The order of the low levels of LiH₅⁶⁺ (centred trigonal bipyramid, R = 1.5 bohr)

Two electrons move in the continuum around fixed nuclei: Li and H(2) are the poles of a trigonal bipyramid and H(3), H(4) and H(5) its equator, all at a distance R from H(1) at its centre, where R = 1.5. In atomic units Ĥ = h₁ + h₂ + 1/r₁₂, with h = −∇²/2 − 1/r_H(1) − 3/r_Li − 1/r_H(2) − 1/r_H(3) − 1/r_H(4) − 1/r_H(5). Energies omit the nuclear repulsion, 4·1/1.5 + 3/1.5 + 3·1/2.1213 + 3·3/2.1213 + 3·1/2.5981 + 3/3 ≈ 12.478. The point group is C3v, with H(1) at (0, 0, −0.38), Li at (0, 0, 1.13), H(2) at (0, 0, −1.88) and H(3) at (1.50, 0, −0.38) and the others placed by symmetry. Levels are numbered 1¹A₁, 2¹A₁, … in each sector. How much of their order can be proved?

Bounds are rounded outwards (lower ones down, upper ones up). Gaps come from the printed numbers.

The states of h below −2.27 are counted by the eigenvalues above 1 of its Birman–Schwinger kernel. Expanding that in 1224 Sturmians, with a bound on the rest, shows that eigenvalue number 13 is at most 0.959, so there are only 12: 6×a₁ + 3×e. Gaussian orbitals |i⟩ approximate those, and 3×e + 4×a₁ more allow for correlation. Bounds on their residuals prove h ≥ Σ eᵢ|i⟩⟨i| − 2.27(1 − P), where P projects on all 22. These are the main ones used below, with their radius about the centre of charge, their mean inverse distance from each kind of centre (which shows where they sit) and their e:

orbital | √⟨r²⟩ | ⟨1/r_H(1)⟩ | ⟨1/r_Li⟩ | ⟨1/r_H(2)⟩ | ⟨1/r_H(3)⟩ | e
1a₁ | 1.21 | 0.71 | 2.94 | 0.34 | 0.48 | −6.951
2a₁ | 1.15 | 1.41 | 0.78 | 0.64 | 0.67 | −4.736
1e | 1.56 | 0.74 | 0.66 | 0.45 | 0.67 | −3.755
3a₁ | 1.80 | 0.76 | 0.61 | 1.10 | 0.52 | −3.347
4a₁ | 2.0 | 0.72 | 0.67 | 0.38 | 0.54 | −3.078

Without repulsion a configuration has its bare energy, the sum of its e. A state with an electron outside P is only known to lie above −6.951 − 2.27 = −9.221, a ceiling on every bound from these orbitals. Bazley's projection restores part of the repulsion: by Cauchy–Schwarz, 1/r₁₂ is at least the operator that is (Q r₁₂ Q)⁻¹ on a set Q of configurations and 0 elsewhere, so that replacement lowers every level. Here Q holds all 484 products, and the true Ĥ in the same space gives upper bounds (36 s). Each gap is relative to the level's distance below the one-electron ion at −6.950.

level | leading configuration (uncertified) | its bare energy | lower | upper | gap
1¹A₁ | (1a₁)² 94% | −6.951 − 6.951 = −13.902 | −12.387 | −12.233 | 2.9%
1³A₁ | 1a₁ 2a₁ 98% | −6.951 − 4.736 = −11.687 | −11.079 | −11.069 | 0.24%
2¹A₁ | 1a₁ 2a₁ 91% | −6.951 − 4.736 = −11.687 | −10.969 | −10.919 | 1.3%
1³E | 1a₁ 1e 97% | −6.951 − 3.755 = −10.706 | −10.127 | −10.114 | 0.41%
1¹E | 1a₁ 1e 94% | −6.951 − 3.755 = −10.706 | −10.101 | −10.082 | 0.61%
2³A₁ | 1a₁ 3a₁ 95% | −6.951 − 3.347 = −10.298 | −9.817 | −9.804 | 0.46%
3¹A₁ | 1a₁ 3a₁ 89% | −6.951 − 3.347 = −10.298 | −9.764 | −9.725 | 1.4%
3³A₁ | 1a₁ 4a₁ 94% | −6.951 − 3.078 = −10.029 | −9.485 | −9.466 | 0.76%
4¹A₁ | 1a₁ 4a₁ 89% | −6.951 − 3.078 = −10.029 | −9.460 | −9.432 | 1.1%

The same calculation puts every other level at −9.256 or above, so exactly 4·1 + 1·2 + 3·3 + 1·6 = 21 states lie lower, counting each level's spin and spatial degeneracy. The proved order is 1¹A₁ < 1³A₁ < 2¹A₁ < 1³E < 1¹E < 2³A₁ < 3¹A₁ < 3³A₁ < 4¹A₁.

Separate Temple–Lehmann bounds with correlated Gaussians narrow 1¹A₁ to [−12.246025, −12.245755], 1³A₁ to [−11.070803, −11.069986] and 1³E to [−10.11939, −10.11703].

Where one configuration makes up at least half of both a triplet and a singlet of the same symmetry, the best of these enclosures test Hund's rule. The means are those of the pure configuration in each spin:

configuration | levels | ⟨r₁₂⟩ | ⟨1/r₁₂⟩ | singlet − triplet | lower level
1a₁ 2a₁ | 1³A₁, 2¹A₁ | 1.78, 1.67 | 0.642, 0.798 | [0.100986, 0.151803] | triplet
1a₁ 1e | 1³E, 1¹E | 1.85, 1.78 | 0.628, 0.696 | [0.01603, 0.03739] | triplet
1a₁ 3a₁ | 2³A₁, 3¹A₁ | 2.43, 2.39 | 0.517, 0.610 | [0.040, 0.092] | triplet
1a₁ 4a₁ | 3³A₁, 4¹A₁ | 1.98, 1.95 | 0.594, 0.671 | [0.006, 0.053] | triplet